Spin conditions in density-matrix bounds: isocyanogen (CNCN) with C2–N2 at 1.4 Å, (8e, 8o)

The model geometry is linear, with these bond lengths in Å: C1–N1 1.16; C1–N2 1.31; C2–N2 1.19. From there C2–N2 is set to 1.4 Å, the pieces moving rigidly. H is the Coulomb Hamiltonian of 8 electrons in the 8 natural orbitals of a CASSCF/def2-SVP solution, averaged equally over ³A₁ and ¹A₁, with 9 inner orbitals (7 a₁, 1 b₁, 1 b₂) kept full. This finite model is defined by its integrals in double precision, and its lower bounds say nothing about the continuum.

Orbitals (C2v labels; main atomic weights):
1 (a₁): σ(C1–N2); N2 2s 34%, C1 2p 28%, N2 2p 22%
2 (a₁): σ(C2–N2); C2 2p 41%, N2 2p 34%
3 (b₁): π(C2–N2); N2 2p 72%, C2 2p 22%
4 (b₂): π(C2–N2); N2 2p 61%, C2 2p 32%
5 (b₂): π*(C2–N2); C2 2p 67%, N2 2p 27%
6 (b₁): π*(C2–N2); C2 2p 68%, N2 2p 23%
7 (a₁): σ*(C2–N2); C2 2p 45%, N2 2s 31%
8 (a₁): σ*(C1–N2); N2 2p 33%, C1 2s 32%, C1 2p 19%

The determinant Φ with occupations |22211000⟩ and unpaired spins up lies at −184.2141 hartree. E is H's lowest triplet eigenvalue, in millihartree (mEh) from there, and −E will be called the correlation energy. How much does each way of imposing the spin tighten the lower bound, and can the bounds order the triplet and the singlet of this H?

Energy bounds are rounded outwards (lower ones down, upper ones up), unless marked ≈. The gaps and percentages that follow come from the printed numbers.

⟨H⟩ is linear in the one- and two-electron density matrices (the moments), so its minimum under conditions that every state obeys is a lower bound, here certified in interval arithmetic. The minimizing moments are called the optimum. With annihilators a, occupations n = a†a and their total N, ⟨B†B⟩ ≥ 0 for any linear combination B of monomials aa (D), a†a† (Q) or a†a (G). For aaa (T1) or a†aa (T2), the three-electron terms cancel in ⟨B†B + BB†⟩ ≥ 0. T2′ is ⟨B†B + CC†⟩ ≥ 0, where C is of type a†aa and B adds single annihilators to it.

Full CI (584 ³A₁ functions) gives a state Ψ with the leading weights |22211000⟩ 0.934, |22120100⟩ 0.017, |22011200⟩ 0.012, |21111110⟩ 0.0097, |20211020⟩ 0.0037, |21220010⟩ 0.0034 and occupations 1.985, 1.972, 1.937, 1.019, 0.981, 0.062, 0.030, 0.014. Ψ proves E ≤ −87.856 and is numerically exact, so a lower bound's gap to that is its own slack. The lowest singlet (¹A₁, led by |22220000⟩ 0.904, |22202000⟩ 0.025) is at most −253.333, the lowest quintet (⁵A₁, led by |22111100⟩ 0.955, |21111110⟩ 0.014) is at most 220.4 and the lowest septet (⁷A₁, led by |21111110⟩ 0.910, |21111101⟩ 0.059) is at most 900.3.

With only ⟨X(N − 8)⟩ = 0, for X = 1 or a†a, every spin is admitted, so the singlet caps the bound at −253.333. ⟨X(S_z − 1)⟩ = 0 admits every S ≥ 1. ⟨S²⟩ = 2 on spin-averaged moments admits mixtures, such as 2/3 singlet and 1/3 quintet (2/3×0 + 1/3×6 = 2). Those trial states give 2/3×(−253.333) + 1/3×220.4 ≈ −95.4, which is below E and caps that bound. One can also fix ⟨S²⟩ together with any S_z of the triplet. In the top component, S_z = 1, which is Ψ's and has 5 ↑ and 3 ↓ electrons, ⟨S₋S₊⟩ = 2 − 1×2 = 0, so ⟨XS₊⟩ = 0 as well.

Lower bounds on E, with gaps over the correlation energy (– was not run):
imposed | moments | DQG | DQG+T1 | DQG+T1+T2′ | seconds | ⟨S²⟩ at DQG
no spin | 352 | −269.6 (207%) | −260.6 (197%) | −254.5 (190%) | 0.3/0.7/3.7 | 0.01
S², averaged | 352 | −140.3 (60%) | −109.8 (25%) | −105.85 (20%) | 0.3/0.7/3.3 | 2.00
S_z = 1 alone | 876 | −98.77 (12%) | −91.34 (4.0%) | – | 1.2/2.7 | 2.00
S², S_z = 0 | 876 | −140.2 (60%) | −109.6 (25%) | – | 1.0/2.3 | 2.00
S², S_z = 1, S₊ | 876 | −98.36 (12%) | −91.23 (3.8%) | −88.170 (0.36%) | 1.1/2.5/16 | 2.00

The top component closes 80% of the averaged DQG gap. In a true triplet, the projection theorem gives that component's n↑, n↓ = n/2 ± 1/2 ⟨s·S⟩ for an orbital with occupation n and spin s. At the DQG optima (uncertified):
orbital | n↑, n↓ in Ψ | top component | averaged n | averaged ⟨s·S⟩ | implied n↑, n↓
1 | 0.993, 0.992 | 0.991, 0.990 | 1.973 | 0.010 | 0.992, 0.982
2 | 0.988, 0.984 | 0.986, 0.981 | 1.946 | 0.031 | 0.989, 0.958
3 | 0.977, 0.959 | 0.975, 0.935 | 1.691 | 0.387 | 1.039, 0.652
4 | 0.997, 0.023 | 0.996, 0.045 | 1.538 | 0.576 | 1.057, 0.481
5 | 0.978, 0.003 | 0.963, 0.004 | 0.499 | 0.613 | 0.556, −0.057
6 | 0.041, 0.021 | 0.059, 0.023 | 0.269 | 0.342 | 0.306, −0.037
7 | 0.018, 0.012 | 0.020, 0.014 | 0.056 | 0.024 | 0.040, 0.016
8 | 0.007, 0.007 | 0.010, 0.008 | 0.027 | 0.018 | 0.023, 0.005
No triplet has n₃↑ = 1.039, n₄↑ = 1.057, n₅↓ = −0.057 or n₆↓ = −0.037.

Even in the top component, the DQG optimum violates T1, for example on orbitals 1 [σ(C1–N2)], 7 [σ*(C2–N2)] and 8 [σ*(C1–N2)]. For B = a₈↓a₇↑a₁↓ (braces are anticommutators), {B†, B} = n₁↓n₇↑n₈↓ + (1−n₁↓)(1−n₇↑)(1−n₈↓) = 1 − n₁↓ − n₇↑ − n₈↓ + n₁↓n₇↑ + n₁↓n₈↓ + n₇↑n₈↓ has the mean 0.0023 in Ψ, but −0.0011 in that optimum. Alone, this inequality gives E ≥ −98.33, closing 0.3% of the gap.

There too, the DQG optimum violates T2, for example on orbitals 1 [σ(C1–N2)], 2 [σ(C2–N2)], 7 [σ*(C2–N2)] and 8 [σ*(C1–N2)]. Take B₁ = a†₂↓a₇↓a₁↓ and B₂ = a†₂↓a₈↓a₁↓.
rounded mean of | Ψ | DQG
{B₁†, B₁} = n₁↓(1−n₂↓)n₇↓ + (1−n₁↓)n₂↓(1−n₇↓) = n₂↓ − n₁↓n₂↓ + n₁↓n₇↓ − n₂↓n₇↓ | 0.0160 | 0.0130
{B₂†, B₂} = n₁↓(1−n₂↓)n₈↓ + (1−n₁↓)n₂↓(1−n₈↓) | 0.0046 | 0.0005
{B₁†, B₂} = [n₁↓(1−n₂↓) − (1−n₁↓)n₂↓]a†₇↓a₈↓ = (n₁↓ − n₂↓)a†₇↓a₈↓ | 0.0046 | 0.0050
In the last column the cross term's size exceeds the Cauchy–Schwarz limit √(0.0130×0.0005) = 0.0025. For B = B₁ − 2B₂, ⟨B†B + BB†⟩ = 0.0130 + 4×0.0005 − 4×0.0050 = −0.0050, against 0.0160 in Ψ. Alone, this 2×2 block gives E ≥ −98.33, closing 0.3% of the gap.

With averaged moments, the DQG optimum violates T1, for example on orbitals 3 [π(C2–N2)] and 6 [π*(C2–N2)]. For B = a₆↑a₃↓a₃↑, {B†, B} = n₃↑n₃↓n₆↑ + (1−n₃↑)(1−n₃↓)(1−n₆↑) = 1 − n₃↑ − n₃↓ − n₆↑ + n₃↑n₃↓ + n₃↑n₆↑ + n₃↓n₆↑ has the mean 0.001 in the averaged Ψ, but −0.010 in that optimum.

The singlet is bounded with averaged moments and ⟨S²⟩ = 0. With the top component's bounds and the two trial energies, that encloses its height above the triplet.
conditions | singlet ≥ | at least | at most
DQG | −269.03 | −269.03 − (−87.856) = −181.174 | −253.333 − (−98.36) = −154.973
DQG+T1 | −260.08 | −260.08 − (−87.856) = −172.224 | −253.333 − (−91.23) = −162.103
DQG+T1+T2′ | −254.423 | −254.423 − (−87.856) = −166.567 | −253.333 − (−88.170) = −165.163
DQG proves that the singlet is the lower of the two in these orbitals, and the last rung pins the splitting to a width of 1.404, or 0.85% of the trial energies' difference.